Moment hierarchy for the spin-1 Heisenberg model on the anisotropic honeycomb lattice, J = (0.3, 1)

Spins 1 sit on the infinite anisotropic honeycomb lattice. Its 2D cell has two sites (A1, A2), and A2(−1,0) is A2 shifted by (−1,0) cells. Each cell's three bonds form two symmetry classes:
class 1, J₁ = 0.3: A1–A2, A1–A2(−1,0) (making chains)
class 2, J₂ = 1: A1–A2(0,−1) (making dimers)
H = Σ J Sᵢ·Sⱼ counts each bond once, with ħ = 1. Bound the ground-state energy per site, e.

Bounds and proved ranges are rounded outwards (lower ends down, upper ends up), and a tiny safety margin can shift even round values. Gaps and percentages come from the printed numbers.

Let c₁, c₂ be the means of ⟨S·S⟩ over each class. Then e = 0.3 c₁ + 0.5 c₂. Squares give a first bound. Their four-spin terms cancel by S×S = iS, and an unbonded pair is given its extreme S·S.
Let S be A1's spin, and L₁ the sum over A2, A2(−1,0) and L₂ the spin of A2(0,−1). For U = −3.2 S − 0.4 L₁ − 1.6 L₂ + iS×(0.5 L₁ + L₂) and V = 2.8 + S·(0.5 L₁ + L₂),
  0 ≤ U†·U + V² = 28.32 + 7.91 S·L₁ + 18.04 S·L₂ + 0.66 L₁² + 3.28 L₁·L₂ + 4.56 L₂².
On average S·L₁ = 2c₁, S·L₂ = c₂, L₁² ≤ 6, L₁·L₂ ≤ 2 and L₂² = 2, so 15.82 c₁ + 18.04 c₂ ≥ −47.96.
Multiplying by 0.01896 gives e ≥ −0.90933 + R, with the remainder R = 0.00006 c₁ + 0.15797 c₂ (rounded away from zero). Since c₁ ≥ −2 and c₂ ≥ −2, R ≥ −0.31606. So e ≥ −1.2254.

Any state bounds e from above. These repeat a unit along the given cell vectors, perhaps with commuting or disjoint gates on top, so that interval arithmetic can evaluate them on the infinite lattice.
optimized unit | repeated by | e ≤
two unentangled spins | (1,0) (0,1) | −0.8 + 10⁻⁶
two spins with 3 commuting gates exp(−iθSᶻSᶻ), one a bond, in local axes | (1,0) (0,1) | −1.0202
one 8-site cluster | (2,−2) (1,1) | −1.0556
one 8-site cluster joined by two 3-site gates | (2,0) (0,2) | −1.0700

The matrix ⟨P†Q⟩ over any list of operators is positive semidefinite in every state. A ground state averaged over symmetries keeps its energy, so entries can be equated under translations and 4 point operations, and many vanish or coincide by spin symmetries and time reversal. Optimizing over the remaining entries, or moments, is a semidefinite program, whose dual certificate is verified in interval arithmetic. The list is centred on A1, with 1 included, and reach is the sum of an operator's sites' distances from the centre, in bonds. For example, with A1, A2, A2(0,−1) as sites 0 to 2, the matrix's real part, summed over components, includes
P \ Q | S₀ | S₁ | S₂ | iS₀×S₁ | iS₀×S₂
S₀ | 2 | c₁ | c₂ | −c₁ | −c₂
S₁ | c₁ | 2 | ⟨S₁·S₂⟩ | c₁ | 0
S₂ | c₂ | ⟨S₁·S₂⟩ | 2 | 0 | c₂
iS₀×S₁ | −c₁ | c₁ | 0 | 4 − c₁ − ⟨(S₀·S₁)²⟩ | 2⟨S₁·S₂⟩ − Re⟨(S₀·S₁)(S₀·S₂)⟩
iS₀×S₂ | −c₂ | 0 | c₂ | 2⟨S₁·S₂⟩ − Re⟨(S₀·S₁)(S₀·S₂)⟩ | 4 − c₂ − ⟨(S₀·S₂)²⟩

rung | operators added (how many) | moments | e ≥ | relative gap to −1.0700 | uncertified c₁, c₂ | seconds
1 | Sᵢ to reach 1 (4) | 4 | −1.6001 | 50% | −2.00, −2.00 | <0.1
2 | Sᵢ to reach 7 (85) | 124 | −1.6001 | 50% | −2.00, −2.00 | <0.1
3 | Sᵢ·Sⱼ on bonds to reach 9 (57) | 230 | −1.6001 | 50% | −2.00, −2.00 | 0.1
4 | Sᵢ×Sⱼ on bonds to reach 7 (36) | 356 | −1.1174 | 4.4% | −0.80, −1.75 | 0.3
5 | rank-2 SᵢSⱼ on bonds to reach 7 (36) | 356 | −1.1174 | 4.4% | −0.80, −1.75 | 0.3
6 | products of spins two steps apart to reach 4 (81) | 919 | −1.1022 | 3.0% | −0.77, −1.74 | 1
7 | three-spin products to reach 3 (36) | 1391 | −1.0982 | 2.6% | −0.76, −1.74 | 2
8 | Sᵢ to reach 8 (109); Sᵢ·Sⱼ on bonds to reach 15 (144); Sᵢ×Sⱼ on bonds to reach 15 (144); rank-2 SᵢSⱼ on bonds to reach 15 (144); products of spins two steps apart to reach 10 (405); three-spin products to reach 8 (132) | 5722 | −1.0952 | 2.4% | −0.75, −1.74 | 140
Rank 2 is the symmetric traceless part of the tensor product, and pairs two steps apart get all three products. Three-spin products live on connected triples, as Sᵢ(Sⱼ·Sₖ) and Sᵢ·(Sⱼ×Sₖ). The levels of a two-arm star require 2c₁ ≥ −3, but rungs 1, 2 and 3 have −4.00, −4.00 and −4.00. Rung 4 has −1.60.

Starting from rung 7's −1.0982, each group of operators is either dropped or extended by one shell, and the extensions' gains were used to choose rung 8:
operators | e ≥ if dropped | next reach (how many) | moments | e ≥ if extended
Sᵢ | −1.1152 | 8 (109) | 1549 | −1.0976
Sᵢ·Sⱼ on bonds | −1.1039 | 11 (81) | 1490 | −1.0981
Sᵢ×Sⱼ on bonds | −1.1160 | 9 (57) | 1556 | −1.0975
rank-2 SᵢSⱼ on bonds | −1.0982 | 9 (57) | 1556 | −1.0982
products of spins two steps apart | −1.1049 | 6 (162) | 1793 | −1.0976
three-spin products | −1.1022 | 5 (48) | 1549 | −1.0981
Dropping Sᵢ×Sⱼ on bonds costs most, 0.0178 or 63% of that rung's gap.

Rung 8 raises the −1.2254 worked out above to −1.0952, with a separate certificate that isn't printed. So −1.0952 ≤ e ≤ −1.0700, which is 0.2700 to 0.2952 below the unentangled state's −0.8. Quantum Monte Carlo on 968 sites at temperature 1/20 gives an uncertified −1.0806 ± 0.0002, 58% of the way from the lower bound to the upper. Minimizing and maximizing a mean under rung 7 and e ≤ −1.0700 bounds it too.
symmetry-averaged mean | rung 8, uncertified | best trial state | proved range
c₁ | −0.748 | −0.726 | −1.058 to −0.353
c₂ | −1.742 | −1.705 | −1.929 to −1.505
S·S on A1–A1(1,0) (2 steps) | 0.494 | not run | −0.045 to 0.820
S·S on A1–A1(0,1) (2 steps) | 0.605 | not run | 0.299 to 0.841
S·S on A1–A2(1,−1) (3 steps) | −0.496 | not run | −0.898 to 0.058
S·S on A1–A2(−1,1) (3 steps) | −0.506 | not run | −0.988 to 0.140
S·S on A1–A1(1,1) (4 steps) | 0.430 | not run | not run

At other values of J₁, rung 7 and a state with commuting gates, its repeating unit and angles chosen afresh for each row, give these bounds, beside the rung's uncertified means:
J₁ | e ≥ | e ≤ | relative gap | c₁ | c₂ | S·S on A1–A1(1,0)
−0.3 | −1.0749 | −0.9989 | 7.6% | 0.55 | −1.82 | 0.43
−0.1 | −1.0068 | −0.8651 | 16% | 0.14 | −1.99 | 0.04
0.1 | −1.0073 | −0.8674 | 16% | −0.15 | −1.98 | 0.04
0.5 | −1.2820 | −1.2108 | 5.9% | −1.03 | −1.53 | 0.71
0.7 | −1.5021 | −1.4249 | 5.4% | −1.15 | −1.39 | 0.79
1.1 | −1.9883 | −1.8884 | 5.3% | −1.26 | −1.20 | 0.84